Lower bounds from spin-reflection positivity for a 12-site piece of the triangular lattice in the attractive Hubbard model

The sites, with one orbital each, lie on a triangular grid:

 1   2   3   4   5
   6   7   8   9  10
    11  12

The 22 nearest-neighbour bonds are 1–2–3–4–5, 6–7–8–9–10, 11–12, 1–6, 2–6, 2–7, 3–7, 3–8, 4–8, 4–9, 5–9, 5–10, 6–11, 7–11, 7–12 and 8–12. The Hamiltonian is H = −t Σ hᵢⱼ + U Σ nᵢ↑nᵢ↓, where hᵢⱼ = Σσ (c†ᵢσ cⱼσ + h.c.) hops along a bond. Here t = 1 and U = −4, so energies are in units of t.

E(N) is the lowest energy of this finite lattice model with N electrons. We certify E(8) and its even neighbours.

Bounds are rounded outwards (lower ones down, upper ones up), unless marked ≈. Differences and percentages come from the printed numbers, and errors marked < are rounded up.

Every multiplet of 8 electrons has a state with four of each spin. Its amplitudes form a 495×495 matrix W, indexed by the up and down occupations a and b. H acts as L(W) = TW + WT + D∘W, where T is the one-body operator for four spinless fermions, ∘ multiplies entries and D(a, b) = −4a·b. So D is minus a Gram matrix.

Replacing a Hermitian W by |W| can't raise that term and changes no other, so some lowest state has W₀ ⪰ 0 (Lieb). If W ≻ 0 and L(W) ⪰ eW, then E(8) tr(W₀W) = tr(W₀L(W)) ≥ e tr(W₀W). This matrix form of Barta's bound needs only 495×495 factorizations for 245,025 amplitudes. The one-electron levels are −4.052, −2.835, −1.538, −1.177, 0.104, 0.246, 0.757, 1.163, 1.392, 1.735, 2.032 and 2.173. W = 1 has L(W) = 2T − 16, so the lowest four give e ≈ 2×(−9.602) − 16 = −35.204. The best determinant found gives −24.93417 and a converged Lanczos vector −26.66401. Errors below are measured from the latter, as shares of the correlation energy between the two, 1.72984.

The matrix exp(−βT) is a number-projected BCS state, and multiplying its entries by exp(−gD), a Gutzwiller factor, keeps it positive. With tr W² = 1 and δ = 10⁻⁷ added to the diagonal, the largest e and the Rayleigh quotient bracket E(8) (a dash is below −100):

β | g = 0 | g = 0.05 | g = 0.1 | g = 0.2 | g = 0.3
0.3 | [−28.6, −24.5] | [−29.2, −23.8] | [−29.9, −22.9] | [−31.1, −21.2] | [−32.2, −19.7]
0.5 | [−58, −25.6] | [−27.61, −25.5] | [−28.2, −25.1] | [−29.6, −23.5] | [−30.8, −21.6]
0.7 | [–, −25.68] | [−38, −26.09] | [−27.32, −26.04] | [−28.7, −24.8] | [−30.0, −22.8]
1.5 | [–, −24.9] | [−66, −25.91] | [−36.4, −26.44] | [−31.3, −26.17] | [−30.8, −24.5]
3 | [–, −24.6] | [−88, −25.6] | [−70, −26.24] | [−60, −26.17] | [−58, −24.7]
10 | [–, −24.6] | [–, −25.6] | [–, −26.21] | [–, −26.16] | [–, −24.7]

The best lower bound here, at β = 0.7 and g = 0.1, errs by 38%, and the best upper bound, at β = 1.5 and g = 0.1, by 13%. The latter state's own lower bound is worse than that of W = 1. Lanczos vectors grown from W = 1 needn't be positive, so δ is tuned for their lower bounds.

steps | least eigenvalue of W | δ | E(8) ≥ | error | E(8) ≤ | error
4 | −0.02 | 0.03 | −28.87 | 128% | −25.019 | 95%
8 | −0.01 | 0.1 | −29.25 | 149% | −26.480 | 11%
12 | −0.001 | 0.03 | −29.84 | 184% | −26.653 | 0.64%
16 | −10⁻⁴ | 0.001 | −27.88 | 70% | −26.6629 | 0.064%
24 | −9×10⁻⁶ | 3×10⁻⁴ | −26.85 | 11% | −26.66400 | 0.00058%
32 | 2×10⁻⁶ | 10⁻⁵ | −26.677 | 0.75% | −26.66401 | <0.0006%

After 89 Lanczos steps, W's eigenvalues begin 0.819, 0.252, 0.217, 0.201 and 0.179. With δ = 10⁻⁹ it proves −26.66402 ≤ E(8) ≤ −26.66401, in 1.7 s. Other sectors go the same way.

N | size of W | free electrons | E(N) ≥ | E(N) ≤ | E(N) − E(N − 2)
2 | 12 | −8.104 | −8.9350 | −8.9349 | –
4 | 66 | −13.774 | −16.1438 | −16.1437 | [−7.2089, −7.2087]
6 | 220 | −16.850 | −21.6225 | −21.6224 | [−5.4788, −5.4786]
8 | 495 | −19.204 | −26.6641 | −26.6640 | [−5.0417, −5.0415]
10 | 792 | −18.996 | −30.4060 | −30.4059 | [−3.7420, −3.7418]
12 | 924 | −18.504 | −33.9021 | −33.9020 | [−3.4962, −3.4960]

So at N = 8 the next pair costs 1.2995 to 1.2999 more than the last, against 2.562 for free electrons.